Effective mass along ∇x from the ground state's density, in a tetragonal lattice with space group P4bm

In the infinite continuum, H = −∇² + (∇²√ρ)/√ρ has ground state √ρ, where

ρ = 1 + 0.2 C₁ − 0.35 C₂ + 0.3 C₃
C₁ = cos z
C₂ = sin z
C₃ = sin 2x sin y cos z − sin x sin 2y cos z

The coordinates are the phases of the reciprocal basis vectors, in which ∇² = ∂x² + ∂y² + 0.75∂z². For small k along ∇x the lowest band is φ|k|². Bound φ = m/m*, which is also a mean-field condensate's superfluid fraction at this density.

Bounds are rounded outwards (lower ones down, upper ones up). Percentages come from the printed numbers.

For periodic u, the state √ρ exp(iκ(x + u)) has energy κ²J, where J = ⟨ρ|∇(x + u)|²⟩ is a mean over the cell. The best u is exact to order κ², so φ = min J. Subdividing the cell proves 0.25 ≤ ρ ≤ 1.75, so φ ≥ 0.25. By Cauchy–Schwarz, any conserved current also gives a lower bound. A uniform one gives φ ≥ 1/⟨1/ρ⟩ ≥ 0.88, and straight streamlines (Leggett) the mean of each line's harmonic mean, φ ≥ 0.97. At fixed x, ρ averages to 1, so no u(x) improves on φ ≤ 1.

Any u has a residual r = ∇·ρ∇(x + u), and correcting it would lower J by exactly ⟨r (−∇·ρ∇)⁻¹ r⟩. Replacing ρ there by its extremes puts the minimum between J − R/0.25 and J − R/1.75, where R = ⟨r (−∇²)⁻¹ r⟩. These 24 waves are needed, with −∇²f = tf:

wave | t | mean square
f₁ = cos 2x sin y cos z | 5.75 | 1/8
f₂ = cos x sin 2y cos z | 5.75 | 1/8
f₃ = sin x cos y | 2 | 1/4
f₄ = sin 2x | 4 | 1/2
f₅ = cos 2x sin y | 5 | 1/4
f₆ = cos x sin 2y | 5 | 1/4
f₇ = sin x cos y cos 2z | 5 | 1/8
f₈ = sin 2x cos 2z | 7 | 1/4
f₉ = cos 2x sin y sin 2z | 8 | 1/8
f₁₀ = cos 2x sin y cos 2z | 8 | 1/8
f₁₁ = cos x sin 2y sin 2z | 8 | 1/8
f₁₂ = cos x sin 2y cos 2z | 8 | 1/8
f₁₃ = sin 3x cos y | 10 | 1/4
f₁₄ = sin x cos 3y | 10 | 1/4
f₁₅ = sin 3x cos y cos 2z | 13 | 1/8
f₁₆ = sin x cos 3y cos 2z | 13 | 1/8
f₁₇ = sin 4x | 16 | 1/2
f₁₈ = sin 3x cos 3y | 18 | 1/4
f₁₉ = sin 4x cos 2z | 19 | 1/4
f₂₀ = sin 4x cos 2y | 20 | 1/4
f₂₁ = sin 2x cos 4y | 20 | 1/4
f₂₂ = sin 3x cos 3y cos 2z | 21 | 1/8
f₂₃ = sin 4x cos 2y cos 2z | 23 | 1/8
f₂₄ = sin 2x cos 4y cos 2z | 23 | 1/8

∇x·∇C₁ = 0, ∇x·∇C₂ = 0 and ∇x·∇C₃ = 2 f₁ − f₂. So u = 0 has r = 0.6 f₁ − 0.3 f₂ and R = 0.6²×(1/8)/5.75 + 0.3²×(1/8)/5.75 ≈ 0.009783, giving 0.960 ≤ φ ≤ 0.995, which gains nothing from below. Next vary u in f₁ and f₂.

−∇·(C₁∇f₁) = (5/2) f₅ + (13/4) f₁₀
−∇·(C₂∇f₁) = (13/4) f₉
−∇·(C₃∇f₁) = (1/8) f₃ + (5/16) f₇ − (5/8) f₁₃ − (5/8) f₁₄ − (13/16) f₁₅ − (13/16) f₁₆ + f₁₇ + (9/8) f₁₈ + (19/16) f₁₉ − (5/4) f₂₀ + (21/16) f₂₂ − (23/16) f₂₃
−∇·(C₁∇f₂) = (5/2) f₆ + (13/4) f₁₂
−∇·(C₂∇f₂) = (13/4) f₁₁
−∇·(C₃∇f₂) = (1/8) f₃ − (1/4) f₄ + (5/16) f₇ − (7/16) f₈ + (5/8) f₁₃ − (5/8) f₁₄ + (13/16) f₁₅ − (13/16) f₁₆ − (9/8) f₁₈ + (5/4) f₂₁ − (21/16) f₂₂ + (23/16) f₂₄

With coefficients c₁ and c₂, J = 1 − 0.15 c₁ + 0.075 c₂ + 0.71875 c₁² + 0.71875 c₂². Near its minimum, u = 0.1 f₁ − 0.05 f₂ has J ≈ 0.99023 and
r = 0.025 f₁ − 0.0125 f₂ − 0.001875 f₃ − 0.00375 f₄ − 0.05 f₅ + 0.025 f₆ − 0.0046875 f₇ − 0.0065625 f₈ + 0.11375 f₉ − 0.065 f₁₀ − 0.056875 f₁₁ + 0.0325 f₁₂ + 0.028125 f₁₃ + 0.009375 f₁₄ + 0.0365625 f₁₅ + 0.0121875 f₁₆ − 0.03 f₁₇ − 0.050625 f₁₈ − 0.035625 f₁₉ + 0.0375 f₂₀ + 0.01875 f₂₁ − 0.0590625 f₂₂ + 0.043125 f₂₃ + 0.0215625 f₂₄.
Then R ≈ 0.000685 (its largest parts being 30% from f₉, 18% from f₅ and 9.6% from f₁₀), so 0.9874 ≤ φ ≤ 0.9899. The best u has the symmetry of ∇x·∇ρ, and all such waves up to a cutoff give:

symmetrized waves in u | J ≤ | φ ≥ | φ ≤ | width/(1 − φ) | time
19 with t ≤ 5.75 | 0.9901 | 0.9877 | 0.9898 | 20% | 1 ms
43 with t ≤ 10.75 | 0.98960 | 0.98875 | 0.98948 | 6.8% | 2 ms
95 with t ≤ 18.75 | 0.98946 | 0.98907 | 0.98941 | 3.2% | 3 ms
214 with t ≤ 31.75 | 0.989341 | 0.989312 | 0.989337 | 0.23% | 8 ms
368 with t ≤ 45 | 0.9893322 | 0.9893268 | 0.9893314 | 0.043% | 12 ms

So 1.0107836 ≤ m*/m ≤ 1.0107884. Second order in ρ − 1 gives 1 − 0.009783, which is provably too high, by about 8.3% of 1 − φ. Along ∇z, φ lies in [0.9110, 0.9111], so that direction is heavier.

Changing the modulation gives:

ρ | second order | certified φ
1 + 0.1 C₁ − 0.175 C₂ + 0.15 C₃ | 0.9976 | [0.9975, 0.9976]
1 − 0.35 C₂ + 0.3 C₃ | 0.9902 | [0.9896, 0.9897]
1 + 0.2 C₁ + 0.3 C₃ | 0.9902 | [0.9896, 0.9897]
1 + 0.2 C₁ − 0.35 C₂ | 1 | 1